A correlation in the Ising model with couplings of both signs on the square–octagon lattice with two types of bond

The infinite square–octagon lattice has sites A, B, C and D in each cell (x,y). With a bare letter meaning cell 0, the bonds of type 1 are the translates of A–B, A–C, A–D(0,−1), B–D and C–D; those of type 2 are the translates of B–C(−1,0). Each site has a spin + or −, and δᵢⱼ is 1 for equal spins and 0 otherwise. The Boltzmann weight has a factor (3/2)^δᵢⱼ for each bond of type 1 and (1/2)^δᵢⱼ for each bond of type 2. Up to a shift of the energy's zero, that is H = −ΣJσᵢσⱼ with βJ₁ = 0.203 and βJ₂ = −0.347. Bound ⟨δᵢⱼ⟩ on sites A and D(0,−1), averaged over the lattice's symmetries, in any periodic Gibbs state.

Bounds are rounded outwards (lower ones down, upper ones up), and the gaps between them come from the printed numbers.

Averaging over lattice symmetries and reversing all spins keeps a state Gibbs. In a Gibbs state any finite set of free sites has Boltzmann probabilities given its boundary (the Dobrushin–Lanford–Ruelle equations), but the boundary's distribution is unknown. So any quantity's average lies between its least and greatest conditional mean, and terms that average to zero by symmetry may be added to it first. The tables give these conditional means, with one boundary state for each distinct row of means, and in each ⟨X⟩ is the wanted average.

Let site 0 = A be free, with the boundary 1 = B, 2 = C, 3 = D(0,−1). Take X = δ₀₃.
boundary | odds +:− | X
+++ | 27:8 | 27/35
++− | 3:2 | 2/5
+−+ | 3:2 | 3/5
X is least at ++−, so ⟨X⟩ ≥ 2/5. X is greatest at +++, so ⟨X⟩ ≤ 27/35.

Let sites 0 = A and 1 = B be free, with the boundary 2 = C, 3 = D(0,−1), 4 = D, 5 = C(−1,0). Take X = δ₀₃, Y = δ₀₁, V = δ₀₂ and W = δ₁₄. By symmetry ⟨Y⟩ = ⟨V⟩ and ⟨V⟩ = ⟨W⟩.
boundary | odds ++:+−:−+:−− | X | Y | V | W | X + (6/7)(Y − V) − (3/13)(V − W) | X + (6/5)(Y − V) + (6/31)(V − W)
++++ | 27:24:8:16 | 17/25 | 43/75 | 17/25 | 7/15 | 0.5393 | 0.593
+++− | 27:6:8:4 | 11/15 | 31/45 | 11/15 | 7/9 | 0.705 | 0.671
++−+ | 27:54:8:36 | 81/125 | 63/125 | 81/125 | 18/25 | 0.541 | 0.461
++−− | 54:27:16:18 | 81/115 | 72/115 | 81/115 | 9/23 | 0.565 | 0.671
+−++ | 9:8:6:12 | 18/35 | 3/5 | 17/35 | 3/7 | 0.599 | 0.662
+−+− | 9:2:6:3 | 9/20 | 3/5 | 11/20 | 3/4 | 981/1820 | 0.471
+−−+ | 3:6:2:9 | 11/20 | 3/5 | 9/20 | 3/4 | 0.748 | 2083/3100
+−−− | 12:6:8:9 | 17/35 | 3/5 | 18/35 | 3/7 | 0.5394 | 0.605
X + (6/7)(Y − V) − (3/13)(V − W) is least at +−+−, so ⟨X⟩ ≥ 981/1820. X + (6/5)(Y − V) + (6/31)(V − W) is greatest at +−−+, so ⟨X⟩ ≤ 2083/3100.

Using every such identity gives a linear program for the boundary states' probabilities. Each row below adds one set of free sites, which replaces any that it contains. Gaps are relative to |⟨δᵢⱼ⟩ − 1/2|, the distance from random states, which is 0.101 at the last row's midpoint.
region added | unknowns | ⟨δᵢⱼ⟩ ≥ | ⟨δᵢⱼ⟩ ≤ | gap | time
each single site | 6 | 0.400 | 0.772 | 368% | <0.01 s
D(0,−1), A | 8 | 0.526 | 0.669 | 142% | <0.01 s
C(−1,0), B | 10 | 0.526 | 0.669 | 142% | <0.01 s
A, B | 18 | 0.549 | 0.649 | 99.0% | 0.01 s
A, B, C | 16 | 0.557 | 0.642 | 84% | 0.01 s
A, B, D | 22 | 0.557 | 0.642 | 84% | 0.02 s
A, B, C, D | 15 | 0.557 | 0.642 | 84% | 0.01 s
A, B, C, D, A(0,1) | 15 | 0.584 | 0.617 | 33% | 0.01 s
D(0,−1), A, B, C, D, A(0,1) | 19 | 0.585 | 0.616 | 31% | 0.01 s
A, B, C, D, A(0,1), B(0,1), C(0,1) | 39 | 0.595 | 0.606 | 11% | 0.04 s

In row 10, the range is [0.585, 0.615] from one region and its own symmetries alone, the same with identities between single sites and [0.595, 0.606] with those between pairs. With the weight (3/2)^(δᵢⱼ) changed to w^(δᵢⱼ), row 10 gives [0.532, 0.534] at w = 8/7, [0.554, 0.557] at w = 5/4, [0.650, 0.688] at w = 2 and [0.694, 0.819] at w = 3.